Classical Heisenberg spins on the strained honeycomb lattice, with J₁, J₂, J₃ and J₄′

The infinite strained honeycomb lattice has sites (0,0), (0,2), repeated with periods (1,3) and (−1,3), with metric R² = 4x² + y². Each site has a classical unit vector S in three dimensions, and H = Σ J Sᵢ·Sⱼ, counting each pair once, with couplings labelled by symmetry class.

class | R² | example | pairs per site
1 | 4 | (0,0) to (0,2) | 1/2
2 | 5 | (1,−1) to (0,0) | 1
3 | 13 | (0,0) to (1,3) | 2
4′ | 16 | (0,−4) to (0,0) | 1/2

Bound the ground-state energy per site, E₀, for (J₁, J₂, J₃, J₄′) = (−8, 2, 7, 8), (4, −2, −3, 2), (2, 1, 1, 1) and (10, −7, −1, −1).

Decimal bounds are rounded outwards (lower ones down, upper ones up). The field that saturates the spins is rounded up, and gaps come from the printed bounds.

The Luttinger–Tisza method relaxes |S| = 1 on every site to ⟨|S|²⟩ = 1 on average. The energy is then a quadratic form in Fourier modes, so E₀ ≥ min λ(k), where λ is the lowest eigenvalue of Λ = ½ Σ J e^(ik·r), summed over the separations r from one sublattice to another. Here k·r = ux + vy, and the sublattices are those of (0,0) and (0,2). The nonzero upper entries are
Λ₁₁ = Λ₂₂ = 2J₃ cos u cos 3v
Λ₁₂ = (1/2)J₁ e^(2iv) + (1/2)J₂(e^(i(u−v)) + e^(i(−u−v))) + (1/2)J₄′ e^(−4iv)

Symmetric points of the zone, with some exact eigenvalues, are:
k₁ = (0°, 0°): (4J₃ − J₁ − 2J₂ − J₄′)/2, (J₁ + 2J₂ + 4J₃ + J₄′)/2
k₂ = (0°, 60°): (2J₂ − J₁ − 4J₃ − J₄′)/2, (J₁ − 2J₂ − 4J₃ + J₄′)/2
k₃ = (90°, 30°): (J₁ − J₄′)/2, (J₄′ − J₁)/2

For (−8, 2, 7, 8), in terms of each class's mean C = ⟨Sᵢ·Sⱼ⟩, the energy per site is E = −4C₁ + 2C₂ + 14C₃ + 4C₄′ ≥ −24. A squared sum of the spins a, b, c, … of a cluster is never negative, and averaging it over the cluster's symmetry images constrains these means. Brackets give the classes of its pairs. Elaborate squares can do better than simple ones, but are listed only where they match the best bound from λ.
On the triangle a (1,−1), b (0,0), c (1,3) [ab in class 2; bc in 3; ac in 4′], L₁ = ⟨|a + b + c|²⟩ = 3 + 2C₂ + 2C₃ + 2C₄′ ≥ 0.
On the triangle a (1,−1), b (0,0), c (0,2) [bc in 1; ab in 2; ac in 3], ⟨|a − b + 2c|²⟩ = 6 − 4C₁ − 2C₂ + 4C₃, so L₂ = 3 − 2C₁ − C₂ + 2C₃ ≥ 0. So E + 18 = 2L₁ + 2L₂ + 6(1 + C₃) ≥ 0.
In floating point, λ = 12, −16, −8 at the symmetric points. The least found is −16.6208, at k = (0°, 51.2°). A grid of N steps along each reciprocal period misses at most B(2π/N)²/8, where B sums bounds on Λ's second derivatives in those phases. With B = 176/9, the grids N = 8, 64, 8192 (refined only where needed, in interval arithmetic) have the least λ = −16, −16.6156, −16.62077, and so prove E₀ ≥ −17.51, −16.640, −16.6208.
Coplanar spins at azimuth k·r + φ on the site at r (one φ for each sublattice), with k = (0°, 51.2°), φ = (0°, −68.1°), all at polar angle 90° (as whenever none is given), have C = (0.82610, −0.48938, −0.89571, 0.05059) and E ≤ −16.6207. So −16.6208 ≤ E₀ ≤ −16.6207. Relative to the size of the upper bound, the gaps were 44% (bonds), 8.3% (squares) and 0.00060% (Luttinger–Tisza, all from the grid and rounding). The lower bound used only ⟨|S|²⟩ = 1, so it holds for every mode. The uniform mode has eigenvalue 16, so at magnetization M, E ≥ −16.6208 + 32.6208M², and a field h ≥ 65.25, which adds −hM, saturates the spins.

For (4, −2, −3, 2), E = 2C₁ − 2C₂ − 6C₃ + C₄′ ≥ −11.
On the sites of L₁, ⟨|a − 2b + 3c|²⟩ = 14 − 4C₂ − 12C₃ + 6C₄′, so L₃ = 7 − 2C₂ − 6C₃ + 3C₄′ ≥ 0.
On the sites of L₂, ⟨|b + 3c − 2a|²⟩ = 14 + 6C₁ − 4C₂ − 12C₃, so L₄ = 7 + 3C₁ − 2C₂ − 6C₃ ≥ 0. So E + 7 = (1/3)L₃ + (2/3)L₄ ≥ 0.
Here λ = −7, 1, −1 at the symmetric points. The least found is −7, at k₁.
Collinear spins with k = (0°, 0°), φ = (0°, 180°) have C = (−1, −1, 1, −1) and E = −7. So E₀ = −7. The gaps were 57% (bonds) and 0 (squares).

For (2, 1, 1, 1), E = C₁ + C₂ + 2C₃ + (1/2)C₄′ ≥ −9/2.
On a (1,−1), b (0,0), c (0,2), d (1,3) [bc in 1; ab, cd in 2; ac, bd in 3; ad in 4′], ⟨|a + b + c + d|²⟩ = 4 + 2C₁ + 4C₂ + 4C₃ + 2C₄′, so L₅ = 2 + C₁ + 2C₂ + 2C₃ + C₄′ ≥ 0. So E + 5/2 = (1/2)L₅ + (1/2)(1 + C₁) + (1 + C₃) ≥ 0.
Here λ = −1/2, −5/2, −1/2 at the symmetric points. The least found is −5/2, at k₂.
Collinear spins with k = (0°, 60°), φ = (0°, 60°) have C = (−1, 1, −1, −1) and E = −5/2. So E₀ = −5/2. The gaps were 80% (bonds) and 0 (squares).

For (10, −7, −1, −1), E = 5C₁ − 7C₂ − 2C₃ − (1/2)C₄′ ≥ −29/2.
On the sites of L₂, ⟨|2b + c − a|²⟩ = 6 + 4C₁ − 4C₂ − 2C₃, so L₆ = 3 + 2C₁ − 2C₂ − C₃ ≥ 0.
On the sites of L₁, L₇ = ⟨|b + c − a|²⟩ = 3 − 2C₂ + 2C₃ − 2C₄′ ≥ 0. So E + 39/4 = (5/2)L₆ + (1/4)L₇ + (3/2)(1 − C₂) ≥ 0.
Here λ = −9/2, −19/2, −11/2 at the symmetric points. The least found is −9.5071, at k = (0°, 51°). With B = 67/9, the grids N = 8, 64, 8192 have the least λ = −19/2, −9.5071, −9.5071, and so prove E₀ ≥ −10.08, −9.5161, −9.5072.
Coplanar spins with k = (0°, 51°), φ = (0°, 63.8°) have C = (−0.96945, 0.97515, −0.89101, −0.76828) and E ≤ −9.5071. So −9.5072 ≤ E₀ ≤ −9.5071. The gaps were 53% (bonds), 2.6% (squares) and 0.0011% (Luttinger–Tisza, all from the grid and rounding).